Casimir bounds for Ni₄Mn₄ as a 2×4 grid

Sites 1, 4, 6, 7 are Ni²⁺ (s = 1); sites 2, 3, 5, 8 are Mn²⁺ (s = 5/2). H = Σ J Sᵢ·Sⱼ over 10 bonds (model values, cm⁻¹):
J = 4 on 2–3
J = −4 on 6–7
J = 2 on 1–2, 1–5, 2–6, 3–4, 3–7, 4–8, 5–6, 7–8
Bound E₀, the lowest of its 104,976 energies, by splitting H into solvable pieces.

Bounds are rounded outwards (lower ones down, upper ones up). Gaps, the slack and its shares come from the printed numbers.

If H is a sum of pieces, E₀ is at least the sum of their lowest eigenvalues. S(A) sums the spins on the sites A, so S(A)² = Σ s(s+1) + 2Σ Sᵢ·Sⱼ. Two such spins of sizes a and b, coupled to c (written a ⊗ b → c), have S(A)·S(B) = [c(c+1) − a(a+1) − b(b+1)]/2. Images are under (1 4)(2 3)(5 8)(6 7).

Minimizing each bond, E₀ ≥ −8×2×1×(5/2 + 1) − 4×(5/2)×(5/2 + 1) − 4×1×1 = −95. That would need S₂·S(1,3,6) = −2×3.5 − 8.75 = −15.75, below its minimum −13.75.

A star is a site with some of its neighbours. A linear program shares the couplings among stars:
  2 S₂·S(1,3,6) ≥ −2×(5/2)×(9/2 + 1) = −27.5; likewise S₃·S(2,4,7)
  2 S₅·S(1,6) ≥ −2×2×(5/2 + 1) = −14; likewise S₈·S(4,7)
  −4 S₆·S₇ ≥ −4×1×1 = −4
Pairs in several pieces get their full J: 2×2 = 4 on 2–3 (and pairs equivalent by symmetry). So E₀ ≥ −2×27.5 − 2×14 − 4 = −87. Bicliques such as S(1,6)·S(2,5) gain nothing.

S(A)², S(B)² and S(A)·S(B) commute, so mixed pieces are solvable too, bonded or not:
  (8/15) S₁·S(2,5,6) + (1/15) S(2,5,6)² is least at 1 ⊗ 4 → 3: (8/15)×(−5) + (1/15)×20 = −4/3 [2 images]
  (4/3) S(2,3)·S(6,7) + 2 S(2,3)² is least at 1 ⊗ 2 → 1: (4/3)×(−3) + 2×2 = 0
  −(1/3) S₆·S(3,4,7) + (1/15) S(3,4,7)² is least at 1 ⊗ 5/2 → 7/2: −(1/3)×(5/2) + (1/15)×(35/4) = −1/4 [2 images]
  (4/3) S₁·S(2,5) − (1/15) S(2,5)² is least at 1 ⊗ 5 → 4: (4/3)×(−6) − (1/15)×30 = −10 [2 images]
  −(2/3) S₆·S(1,7) + (1/6) S(1,7)² is least at 1 ⊗ 2 → 3: −(2/3)×2 + (1/6)×6 = −1/3 [2 images]
  −S₆·S(3,7) + (1/5) S(3,7)² is least at 1 ⊗ 5/2 → 7/2: −(5/2) + (1/5)×(35/4) = −3/4 [2 images]
  (2/15) S₁·S₅ ≥ −(2/15)×1×(5/2 + 1) = −7/15; likewise S₄·S₈
  (28/15) S₅·S₆ ≥ −(28/15)×1×(5/2 + 1) = −98/15; likewise S₇·S₈
Pairs in several pieces get their full J: 4/3 + 8/15 + 2/15 = 2 on 1–2, 1–5; 8/15 + 2/15 − 2/3 = 0 on 1–6; 1/3 − 1/3 = 0 on 1–7; 2/15 − 2/15 = 0 on 2–5; 4/3 + 2/5 + 2×2/15 = 2 on 2–6; 4/3 − 1/3 − 1 = 0 on 2–7; 28/15 + 2/15 = 2 on 5–6; −2×1/3 − 2×2/3 − 2×1 = −4 on 6–7 (and pairs equivalent by symmetry). Subtract the squares' s(s+1) terms, (22/15)×2 + (68/15)×(35/4) = 213/5. So E₀ ≥ −2×4/3 − 2×1/4 − 2×10 − 2×1/3 − 2×3/4 − 2×7/15 − 2×98/15 − 213/5 = −1229/15.

Any state's mean energy bounds E₀ from above. A collinear state with 2, 4, 5, 7 down frustrates 6–7 and gives −25 − 8×5 + 4 = −61. In a coupled state Sᵢ acts as gᵢS(A) (projection theorem), with g = 1 at first. Joining A to B adds the energy K times the product S(A)·S(B), where K = Σ J gᵢgⱼ over the bonds between them:
  Align S(1,6) to 2: g = 1/2.
  Align S(2,5) to 5: g = 1/2.
  Align S(3,8) to 5: g = 1/2.
  Align S(4,7) to 2: g = 1/2.
  S(1,6) with S(2,5), 2 ⊗ 5 → 3: product (12 − 6 − 30)/2 = −12, K = 4×2×(1/2)×(1/2) = 2, energy −24; g scales by (6 − 12)/12 = −1/2 and 3/2.
  S(3,8) with S(4,7), 5 ⊗ 2 → 3: product (12 − 30 − 6)/2 = −12, K = 4×2×(1/2)×(1/2) = 2, energy −24; g scales by (30 − 12)/12 = 3/2 and −1/2.
  S(1,2,5,6) with S(3,4,7,8), 3 ⊗ 3 → 0: product (0 − 12 − 12)/2 = −12, K = 4×(3/4)×(3/4) − 4×(−1/4)×(−1/4) = 2, energy −24.
So E₀ ≤ −3×24 = −72, with S = 0.

method | certified E₀ | relative gap to −75.999
10 bonds | ≥ −95.000 | 25%
+ 20 stars | ≥ −87.000 | 14%
+ 3 bicliques | ≥ −87.000 | 14%
15 pieces as above | ≥ −81.934 | 7.8%
best mixed pieces found (0.2 s) | ≥ −80.988 | 6.6%
SDP, ⟨O†O⟩ ≥ 0 for O linear in the spins (16 moments, <0.1 s) | ≥ −96.231 | 27%
SDP, O quadratic (230 moments, <0.1 s) | ≥ −76.345 | 0.46%
collinear | ≤ −61.000 | 20%
coupled | ≤ −72.000 | 5.3%
matrix-product state (46 multiplets kept, S = 0, 0.4 s) | ≤ −75.999 | 0

Uncertified ⟨Sᵢ·Sⱼ⟩, averaged over images, in the matrix-product state (coupled state in brackets): −2.57 (−3.00) on 1–2, −3.21 (−3.00) on 1–5, −7.90 (−6.75) on 2–3, −2.28 (−3.00) on 2–6, −3.22 (−3.00) on 5–6, −0.18 (−0.75) on 6–7. The last split's slack, −75.999 + 81.934 = 5.935, divides among its pieces by how far their means in that state (from unrounded correlations) exceed their minima:
piece | mean | minimum | share with images
(4/3) S(2,3)·S(6,7) + 2 S(2,3)² | 2.15 | 0 | 36%
(28/15) S₅·S₆ | −6.00 | −98/15 | 18%
(4/3) S₁·S(2,5) − (1/15) S(2,5)² | −9.62 | −10 | 13%
−S₆·S(3,7) + 0.2 S(3,7)² | −0.40 | −0.75 | 12%
−(2/3) S₆·S(1,7) + (1/6) S(1,7)² | −0.04 | −1/3 | 10%
−(1/3) S₆·S(3,4,7) + (1/15) S(3,4,7)² | −0.02 | −0.25 | 8%
(8/15) S₁·S(2,5,6) + (1/15) S(2,5,6)² | −1.264 | −4/3 | 2%
(2/15) S₁·S₅ | −0.428 | −7/15 | 1%